A donor in a flat parabolic wire

The confinement has ω_x = 1. In effective atomic units and without spin, H = ½p² + ½x² − 1/r. Enclose E, the lowest level with even parity under x → −x and odd parity under y → −y, in the 2D continuum.

Bounds, including intermediate ones, are rounded outwards (lower ones down, upper ones up). Gaps and percentages come from the printed numbers.

Expanded, H = H₀ − 1/r with H₀ = ½p² + ½x². Its normal modes have Ω = 1 along x, and motion along y is free. So its spectrum in the sector starts at E₀ = 0.5.

Dropping the harmonic terms leaves the Coulomb level n = 3/2, so E ≥ −2/9. Giving 0.345p² to the attraction puts its level n = 3/2 at −(2/9)/0.69. Then H₀ − 0.345p² starts at 0.5·√0.31 ≥ 0.2783. Together, E ≥ −0.0438. From above, the trial function r e^(−λr) with n, abs(m) = 3/2, 1 has ⟨H⟩ = 0.5λ² − (2/3)λ + 0.625/λ², and λ = 1.3 gives E ≤ 0.3482.

To prove E ≥ ε, show that H − ε has no negative eigenvalue. For a share t of the kinetic energy, write H − ε = [t(p² + λ²)/2 − 1/r] + W. The bracket is diagonal in the Sturmians, which are Coulomb functions with the common exponent λ and ⟨1/r⟩ = 1. Its entries are tλn − 1, with n = radial nodes + |m| + ½, so only the first few are negative. If W ≥ 0, then W ≥ WP(PWP)⁻¹PW for any projector P (Aronszajn), and with P on a few Sturmians that leaves a finite matrix. For one function φ, with w = ⟨s, Wφ⟩ on each Sturmian s, the determinant changes sign, so that one negative eigenvalue is lifted, if ⟨φ, Wφ⟩ + Σw²/(tλn − 1) < 0. Sturmians left out of a table have w = 0.

Take t = 0.33, λ = 1.5 and ε = 0.03. Then H₀ − 0.165p² starts at 0.5·√0.67 ≥ 0.40926. That is at least ε + tλ²/2 = 0.40125, so W ≥ 0. For the single Sturmian φ with n, abs(m) = 3/2, 1,
  Wφ = [1.5075/r − 1.155 + ½x²]φ.
The table has each operator's element between s and φ at λ = 1. By scaling, w is their sum with the weights −1.155/1.5 = −0.77 and 0.5/1.5³ ≈ 0.14815, plus 1.5075 for s = φ.
s (n, abs(m)) | overlap | x² | w | tλn − 1 | w²/(tλn − 1)
3/2, 1 | 3/2 | 15/8 | 0.6303 | −0.2575 | −1.543
5/2, 1 | −√3/2 | −15√3/8 | 0.1857 | 0.2375 | 0.1452
7/2, 1 | 0 | 15√6/16 | 0.3402 | 0.7325 | 0.1580
7/2, 3 | 0 | 21√10/16 | 0.6149 | 0.7325 | 0.5162
9/2, 1 | 0 | −3√10/16 | −0.08784 | 1.2275 | 0.0063
9/2, 3 | 0 | −3√70/16 | −0.2324 | 1.2275 | 0.04400
The last column and ⟨φ, Wφ⟩ = 0.6303 add up to −0.043 < 0. That lifts the bracket's only negative entry, so E ≥ 0.03.

Now P takes all Sturmians with n ≤ N. The upper bound is Rayleigh–Ritz's in the same shells, with its own λ, and both are checked in interval arithmetic.
N | functions | λ | t | lower | upper | gap/binding | seconds, given λ
3/2 | 1 | 1.5 | 0.33 | 0.03 | 0.35 | 0.91 | 0.02
5/2 | 2 | 1.2 | 0.43 | 0.067 | 0.31 | 0.69 | 0.01
7/2 | 4 | 1.7 | 0.23 | 0.095 | 0.187 | 0.26 | 0.01
11/2 | 9 | 2 | 0.164 | 0.126 | 0.157 | 0.088 | 0.01
15/2 | 16 | 2 | 0.159 | 0.1395 | 0.1496 | 0.029 | 0.02
21/2 | 30 | 2 | 0.157 | 0.1448 | 0.14743 | 0.0074 | 0.02
29/2 | 56 | 2 | 0.156 | 0.14629 | 0.146663 | 0.0011 | 0.03
41/2 | 110 | 2.5 | 0.104 | 0.146565 | 0.1465836 | 5.3e-5 | 0.05
57/2 | 210 | 3 | 0.074 | 0.14658019 | 0.146580666 | 1.3e-6 | 0.07
81/2 | 420 | 3 | 0.074 | 0.1465806166 | 0.1465806188 | 6.2e-9 | 0.4
The binding energy obeys 0.3534193812 ≤ E₀ − E ≤ 0.3534193834, and relative gaps use its lower end. The earlier lower bounds fall short of the best upper one by 104% (free atom), 54% (shared kinetic energy) and 33% (one-function projection).

Keeping only the lowest angular momenta, at N = 41/2 and the same λ, with t searched afresh:
max abs(m) | its weight in ψ at N = 81/2 (uncertified) | lower | upper
1 | 0.8718 | 0.01 | 0.30
3 | 0.1063 | 0.102 | 0.181
5 | 0.0176 | 0.130 | 0.1559
7 | 0.0034 | 0.1408 | 0.1494
9 | 7.5e-4 | 0.1445 | 0.14741

The best Ritz function's moments (uncertified), with the first trial's in brackets, are ⟨1/r⟩ ≈ 0.615 (0.867), ⟨x²⟩ ≈ 0.454 (0.740) and ⟨y²⟩ ≈ 5.30 (2.22).

Other levels, bounded the same way:
sector | level | lower | upper | level − E ≥ | ≤
even in x, even in y | 1 | −1.91609 | −1.91606 | −2.06268 | −2.06264
odd in x, even in y | 1 | 0.77046 | 0.77047 | 0.62387 | 0.62389
odd in x, odd in y | 1 | 1.23367 | 1.23368 | 1.08708 | 1.08710

The sector's lowest level of H + gx² is concave in g, and its slope is the mean ⟨x²⟩. So the chords between lower bounds at ±g and E ≤ 0.1465806188 enclose that mean.
g | lower at g | lower at −g | mean ≥ | ≤
0.1 | 0.1901089009 | 0.0989418957 | 0.435 | 0.477
0.01 | 0.1510996764 | 0.1420209001 | 0.4519 | 0.4560
0.002 | 0.1474876449 | 0.1456719621 | 0.45351 | 0.45433